A moment bootstrap for the Hubbard model on the square lattice of plaquettes at n = 1

Spin-½ electrons move on an infinite two-dimensional lattice with sites A, B, C and D in each cell. Each cell's bonds, with the far end's cell offset in brackets, are of two types:
  α (in plaquettes): A–B, A–C, B–D, C–D, with t = 1
  β (between plaquettes): B–A(1,0), D–C(1,0), C–A(0,1), D–B(0,1), with t = 0.7
Each site has four bonds.

  H = −Σ_bonds t T_ij + Σ_sites (U/2) q_i²,

with T_ij = Σ_σ (c†_iσ c_jσ + h.c.) and q_i = n_i − 1. Here U = 16. There is n = 1 electron per site, and e is the ground-state energy per site. Which families of operators raise the lower bound on e most?

Bounds on e are rounded outwards (lower ones down, upper ones up). Gaps and percentages come from the rounded bounds.

For any operators O_a, the matrix ⟨O_a† O_b⟩ is positive semidefinite. The expectation values (moments) of a ground state averaged over the symmetries of H, particle–hole included, obey this. So the least energy of all symmetric moments that do, and that have the given density, is a lower bound, which a sum of squares certifies. Sites are named by position, so B10 is site B of cell (1,0). The equation of motion
  [c↑(A11), H] = −0.7 [c↑(B01) + c↑(C10)] + 16(n↓(A11) − ½) c↑(A11) − [c↑(B11) + c↑(C11)]
suggests which O to try.

Positive density matrices on single bonds, kept throughout, give e ≥ −1.2498. At that optimum the amplitudes g = ⟨c†_i↑ c_j↑⟩ around a site have Σg² = 4 × 0.324² ≈ 0.420, above Pauli's limit ⟨n↑⟩(1 − ⟨n↑⟩) = 0.500 × 0.500 ≈ 0.250. Operators are taken from windows: those of radius 0 to 2, counted in bonds, around the sites B00 A10 hold 2, 8 and 18 sites. Taking as O every c_i and c†_i in the largest window gives −1.0944. That optimum has Σg² = 4 × 0.22222² ≈ 0.198. The site is empty, spin up, spin down or doubly occupied with probabilities 0.026, 0.474, 0.474 and 0.026, for which Cauchy–Schwarz allows 0.474(√0.026 + √0.026)² ≈ 0.049, so no state has these moments. Adding b_iσ = (2n_i,−σ − 1)c_iσ gives −0.3422. With windows of radius 0, 1 and 2 this bound is −1.2498, −0.3567 and −0.3422.

Upper bounds come from trial states. Uncorrelated sites, filled at random so as to minimize just the on-site terms, have energy 0. A Hartree–Fock state (local spins up to 0.49, hardly any net spin) gives e ≤ −0.1836. Separate strips holding 7/8 of the bonds, in matrix-product states of bond dimension 120, give e ≤ −0.2080. A gap is the distance from a lower bound to −0.2080, relative to the energy 0.2080 gained over the uncorrelated sites.

Each round now tries every remaining family and keeps the best. One-site operators fill the window of radius 2, and the others that of radius 1, which has 9 bonds. Here a pair i, j is a bond; a triple i, j, k is any three connected sites; l is two bonds from i; S is the spin. Adjoints and all spin components are included. The 4-site ρ is the density matrix of the sites B00 D00 A10 C10. A ground state also has ⟨[H, O]⟩ = 0, which is tried for number-conserving O of low degree whose equation needs no new moments. Trials above a size limit were skipped. Each entry is the rise of the rounded lower bound, in percent of the distance 0.1342 from −0.3422 to the upper bound, and 0 stands for anything under 0.05.
family | new moments at first | round 1 | round 2 | round 3 | round 4
{n_i, n_i², S_i, c†_i c_j} | 137 | 0 | 0 | 0 | not tried
{c_i c_i, c_i c_j} | 48 | 0 | 0 | 0 | 0
q_i c_j | 80 | 11.0 | 0.4 | 0.1 | not tried
S_i c_j | 96 | 56.0 | kept | kept | kept
c†_i c_j c_j | 78 | 1.1 | 0.2 | 0.1 | not tried
q_i q_j | 17 | 0 | 0 | 0 | 0
S_i b_j | 96 | 51.6 | 11.8 | kept | kept
c†_i c_j c_k | 907 | 3.4 | 5.2 | 3.6 | kept
S_i S_l | 72 | 0 | 0 | 0 | not tried
4-site ρ | 160 | 0 | 3.4 | 3.2 | not tried
⟨[H, O]⟩ = 0 | 0 | 0 | 0.1 | 0.1 | 0.5
Once S_i c_j is in, the gain from 4-site ρ grows from 0% to 3.4%. Most of what S_i b_j offered in round 1 is also supplied by S_i c_j. Most of what q_i c_j offered in round 1 is also supplied by S_i c_j.

In the ladder each row adds to those above it. The last columns are some uncertified means at one optimum. Sums and limits use their unrounded values.
added | moments | largest matrix | seconds for this solve alone | lower bound | gap | q_i² | T_ij on α | T_ij on β | S_i·S_j on α | S_i·S_j on β | Σg² | its Cauchy–Schwarz limit
bonds only | 13 | 4 | <0.1 | −1.2498 | 501% | 0.119 | 1.295 | 1.295 | −0.661 | −0.661 | 0.420 | 0.105
c_i | 22 | 18 | <0.1 | −1.0944 | 426% | 0.052 | 0.889 | 0.889 | −0.711 | −0.711 | 0.198 | 0.049
b_i | 45 | 36 | <0.1 | −0.3422 | 65% | 0.037 | 0.427 | 0.298 | −0.529 | −0.435 | 0.034 | 0.035
S_i c_j | 141 | 54 | <0.1 | −0.2671 | 28% | 0.033 | 0.368 | 0.235 | −0.420 | −0.302 | 0.024 | 0.032
S_i b_j | 282 | 72 | 0.2 | −0.2512 | 21% | 0.032 | 0.349 | 0.221 | −0.419 | −0.326 | 0.021 | 0.031
c†_i c_j c_k | 1573 | 168 | 6 | −0.2464 | 18% | 0.031 | 0.348 | 0.214 | −0.406 | −0.293 | 0.021 | 0.030
⟨[H, O]⟩ = 0 | 1573 | 168 | 6 | −0.2457 | 18% | 0.032 | 0.354 | 0.212 | −0.407 | −0.288 | 0.021 | 0.031
all the others at once | 2377 | 204 | 12 | −0.2415 | 16% | 0.031 | 0.345 | 0.204 | −0.406 | −0.283 | 0.020 | 0.030
A spin with four neighbours has Σ_j S_i·S_j ≥ −1.5. In the row 'S_i b_j', a site holds a spin with probability 0.968, which allows −1.452, yet the sum is −1.489. The later rows respect this to 0.01.

From the bound −0.2457 after round 4, leaving out c_i costs 0.1498; b_i costs 0.1316; S_i c_j costs 0.0236; S_i b_j costs 0.0141; c†_i c_j c_k costs 0.0054; ⟨[H, O]⟩ = 0 costs 0.0007.

The gap 0.0335 of the best bound splits among the terms of H by the difference of their uncertified means:
term | coefficient per site | mean in the bound | in the best trial state | part of the gap
q_i² | 8 | 0.0307 | 0.0242 | −0.052
T_ij on α bonds | −1 | 0.3447 | 0.3346 | 0.010
T_ij on β bonds | −0.7 | 0.2036 | 0.0955 | 0.076

Result: −0.2415 ≤ e ≤ −0.2080, a gap of 16%. The best mean-field energy found, −0.1836, is too high by 0.0244 to 0.0579.